Boundary terms in a cluster bound for the Kondo–Heisenberg model on the ladder with decorated rungs at n = 1

Spin-½ electrons move on an infinite one-dimensional lattice with sites A, B and C in each cell. Each site i also has a localized spin ½, labelled i′. Each cell's bonds, with the far end's cell offset in brackets, are of two types:
  α (legs): A–A(1), C–C(1)
  β (rungs): A–B, B–C
Coordination numbers are 3 for A and C, and 2 for B.

  H = Σ_bonds [−t T_ij + J′ S_i′·S_j′] + Σ_sites J_K S_i·S_i′,

with T_ij = Σ_σ (c†_iσ c_jσ + h.c.) and S_i the spin at i. Here t = 1, J′ = 1 and J_K = 0.5. There is n = 1 electron per site, and e is the ground-state energy per site.

Take the cluster A0 B0 C0 A1, with sites numbered 1 to 4 in that order. Sites are named by position, so B1 is site B of cell 1. Which equalities between the means of equivalent operators raise its lower bound on e most, starting from equal weights?

Bounds are rounded outwards (lower ones down, upper ones up). Gaps and percentages come from the printed numbers.

Averaging a ground state over the lattice's symmetries keeps its energy and gives equivalent terms equal means. The equivalent sites are A ~ C. So if a cluster operator h has the same total coefficient, for each type of term, as one cell of H, then 3e = ⟨h⟩, which is at least the lowest level λ of h over all sectors of particle number and Sᶻ. Particle–hole symmetry makes a chemical potential unnecessary. A cluster's means refer to the lowest state of h, or to a mixture if there are several. The cluster has the bonds α 14, β 12 23. Equal weights give
  h = −2 T_14 − (T_12 + T_23) + (1/3)(S_1·S_1′ + S_3·S_3′ + S_4·S_4′) + 0.5 S_2·S_2′ + 2 S_1′·S_4′ + (S_1′·S_2′ + S_2′·S_3′),
and e ≥ −2.8926. The largest sector has 346 states. Some of the means that should agree are (uncertified)
  S_1·S_1′ −0.021, S_3·S_3′ −0.063, S_4·S_4′ −0.024;
  T_12 0.630, T_23 1.881;
  S_1′·S_2′ −0.155, S_2′·S_3′ −0.714.

Upper bounds come from trial states. Uncorrelated sites, filled at random so as to minimize just the on-site terms, have energy −0.375. A Fermi sea among frozen local spins (hardly any net spin) gives e ≤ −1.8171. Matrix-product states of bond dimension 16, 40 and 100 give e ≤ −1.7583, −1.9173 and −1.9688. A gap is the distance from a lower bound to −1.9688, relative to the energy −0.375 + 1.9688 = 1.5938 gained over the uncorrelated sites.

If operators F and G are equivalent in the lattice, a multiple of F − G may be added to h, and the best one forces ⟨F⟩ = ⟨G⟩. We write q_i = n_i − 1, P_ij = c†_i↑ c†_i↓ c_j↓ c_j↑ + h.c., Y_ij = Σ_σ (c†_iσ c_jσ + h.c.)(n_i,−σ − n_j,−σ)² and S_ij = ½ c†_i σ c_j + h.c. (σ being the Pauli matrices). For the five types of operator whose means disagree most, among simple ones on up to three orbitals, imposing just the most violated relation gives
  Y_23 − Y_12, with mean 1.441: e ≥ −2.6841;
  T_23 − T_12, with mean 1.251: e ≥ −2.6835;
  q_1² T_23 − q_3² T_12, with mean 0.630: e ≥ −2.8073;
  S_1′·S_2′ − S_2′·S_3′, with mean 0.559: e ≥ −2.7870;
  P_23 − P_12, with mean 0.391: e ≥ −2.7700.
Each step below makes such trials and keeps the best, reoptimizing all coefficients. An arrow is a translation, and ~ another symmetry.
step | F | G | their sites | ⟨F⟩, ⟨G⟩ before | both after | lower bound | its rise as a share of the starting gap
1 | T_23 | T_12 | B0 C0 ~ A0 B0 | 1.881, 0.630 | 1.323 | −2.6835 | 23%
2 | S_1′·S_2′ | S_2′·S_3′ | A0 B0 ~ B0 C0 | −0.168, −0.657 | −0.408 | −2.6169 | 7.2%
3 | S_1·S_1′ | S_3·S_3′ | A0 ~ C0 | −0.017, −0.402 | −0.031 | −2.5694 | 5.1%
4 | S_3·S_3′ | S_4·S_4′ | C0 ~ A1 | −0.031, −0.078 | −0.036 | −2.5653 | 0.4%
5 | Y_23 | Y_12 | B0 C0 ~ A0 B0 | 1.036, 0.983 | 0.981 | −2.5646 | 0.1%
6 | S_3′·S_4 | S_3·S_4′ | C0 A1 ~ C0 A1 | 0.025, 0.008 | 0.019 | −2.5643 | 0.03%
7 | S_1′·S_13 | S_3′·S_13 | A0 C0 ~ C0 A0 | −0.019, −0.030 | −0.023 | −2.5642 | 0.01%

Steps 5, 6 and 7 bring in operators that h did not contain. Rounded to three decimals, the final certificate adds to h
  0.761(T_23 − T_12) + 0.919(S_1′·S_2′ − S_2′·S_3′) + 0.859(S_1·S_1′ − S_3·S_3′) + 0.415(S_3·S_3′ − S_4·S_4′) + 0.141(Y_23 − Y_12) + 0.103(S_3′·S_4 − S_3·S_4′) + 0.08(S_1′·S_13 − S_3′·S_13).
With 0, 1, 2, … electrons the lowest levels are about −2.00, −4.75, −7.51, −7.692, −7.693, −7.692, −7.51, −4.75, −2.00. The proved minimum gives e ≥ −7.6927/3 ≥ −2.5643. A separate certificate, not shown, has less rounded coefficients, and its own minimum over all particle numbers gives −2.5642.

Optimizing the weights of H's terms imposes 4 relations and gives −2.5653. Whole families (on any orbitals, primed or not), with X_ij = Σ_σ (c†_iσ c_jσ + h.c.)(n_i,−σ − ½), add to that:
family | more relations | lower bound | share of that gap closed
+ q_k² S_i·S_j | 20 | −2.5641 | 0.2%
+ S_i·S_j | 6 | −2.5644 | 0.2%
+ Y_ij | 1 | −2.5646 | 0.1%
+ the families on up to two orbitals together | 13 | −2.5640 | 0.2%
+ the families on up to three orbitals together | 35 | −2.5635 | 0.3%
The single families' largest mismatches at the optimized weights are q_3² S_2·S_2′ −0.013 against q_1² S_2·S_2′ −0.039; S_2′·S_3 0.052 against S_1·S_2′ 0.027; Y_23 1.036 against Y_12 0.983.
The families q_i², q_k² T_ij, S_k·S_ij, q_i q_j, P_ij, q_i² q_j² and X_ij, with eight relations in all, gain next to nothing alone and have no row. The last row took 0.8 s from a warm start, and the seven chosen relations reach 99.8% of its gain over their starting point.

The gap 0.5947 of the best bound splits among the terms of H by the difference of their uncertified means:
term | coefficient per site | mean in the bound | in the best trial state | part of the gap
S_i·S_i′ on A and C | 1/3 | −0.035 | −0.061 | −0.009
S_i·S_i′ on B | 1/6 | −0.074 | −0.053 | 0.004
T_ij on α bonds | −2/3 | 1.456 | 0.871 | 0.390
S_i′·S_j′ on α bonds | 2/3 | −0.527 | −0.311 | 0.144
T_ij on β bonds | −2/3 | 1.359 | 1.291 | 0.045
S_i′·S_j′ on β bonds | 2/3 | −0.468 | −0.437 | 0.021

Result: −2.5635 ≤ e ≤ −1.9688, a gap of 37%. The lower bound comes from adding the families on up to three orbitals together, by a separate certificate that is not shown. The best mean-field energy found, −1.8171, is too high by 0.1517 to 0.7464.